A Delsarte–Yudin test of orthogonal simplices with 5 and 8 vertices as a ground state of 1/(r² + 2) on S¹⁰

N = 13 classical particles lie on the unit sphere in ℝ¹¹, and r is the chord between two. The energy E sums 1/(r² + 2) over all 78 pairs, and E₀ is its minimum. The candidate is the vertices of regular simplices of 5 and 8 points, centred at 0 in mutually orthogonal subspaces.

Bounds are rounded outwards (lower ones down, upper ones up) after allowing for numerical error, which can move even a round value. Unlike other decimals, differences from a bound (also as percentages) use its printed value.

The simplices contain 10 pairs with inner product −1/4 and 28 pairs with inner product −1/7, and the other 40 pairs are orthogonal.

With t = x·y = 1 − r²/2, a pair has f(t) = 1/(4 − 2t). The zonal polynomials of S¹⁰ are P₁ = t, P₂ = (11t² − 1)/10, P₃ = (13t³ − 3t)/10, P₄ = (65t⁴ − 26t² + 1)/40, P₅ = (17t⁵ − 10t³ + t)/8, … Decimals are calculated from unrounded values, and then rounded.
t | partners n (mean) | f | P₂ | P₃ | P₄ | P₅
−1/4 | 20/13 | 2/9 | −1/32 | 7/128 | −19/2048 | −113/8192
−1/7 | 56/13 | 7/30 | −19/245 | 67/1715 | 149/12005 | −241/16807
0 | 80/13 | 1/4 | −1/10 | 0 | 1/40 | 0
So E/N = ½ Σ n f = 844/585. The candidate's structure factors S_k = 1 + Σ n P_k are S₁ = 0, S₂ = 9/3640, S₃ = 9819/7840, S₄ = 1.1930, S₅ = 0.91701, so it's a 1-design. Any configuration's S_k are sums of squares, and for h = Σ c_k P_k,
2E/N = 13c₀ − h(1) + Σ n (f − h) + Σ_(k≥1) c_k S_k.
A bound needs h ≤ f and c₁, c₂, … ≥ 0.

Interpolating f at its own −1/4, −1/4, −1/7, −1/7, 0, 0 gives Newton coefficients 2/9, 8/81, 56/1215, 392/18225, 196/18225, 98/18225, and h = 205283/801900 + (31418/236925) P₁ + (12482/200475) P₂ + (17021/644436) P₃ + (56/6075) P₄ + (784/309825) P₅. It proves E₀/N ≥ 1.41945, and misses the candidate by (c₂S₂ + c₃S₃ + c₄S₄ + c₅S₅)/2 ≈ 0.0233.

In an ideal 2-design, the 12 partners would have Σt = −1, Σt² = 2/11. Radau quadrature puts them at −1 and the root of 121t + 9, that is at −1, −0.0744, with weights 0.12, 11.88. Let h touch f nearby. The divided differences of f at −1, −1/13, −1/13 are
order 0: 1/6, 13/54, 13/54
order 1: 13/162, 169/1458
order 2: 169/4374
Newton's products expand as
t + 1 = 1 + P₁
(t + 1)(t + 1/13) = 24/143 + (14/13) P₁ + (10/11) P₂
So h = 2032/8019 + (533/4374) P₁ + (845/24057) P₂. The slack f − h = (169/4374)(t + 1)(t + 1/13)²/(2 − t) is nonnegative on [−1, 1). Hence E₀/N ≥ (13c₀ − h(1))/2 = (13 × 2032/8019 − 1795/4374)/2, and
1.441898 ≤ E₀/N ≤ 1.442736.

These bounds differ by 0.000838, which is 0.90% of the 0.0935 saved over random positions. Of the slack, 35.5% comes from t = −1/4, 17.3% from t = −1/7, 42.0% from t = 0 and 5.2% from S₂. The candidate is not a ground state: numerical descent reaches a verified E/N ≤ 1.442712, which is below the candidate's E/N by 2.3×10⁻⁵, or 2.7% of the gap. So 1.441898 ≤ E₀/N ≤ 1.442712.

Lower degrees give 1.4399 (degree 1, contacts at −0.083).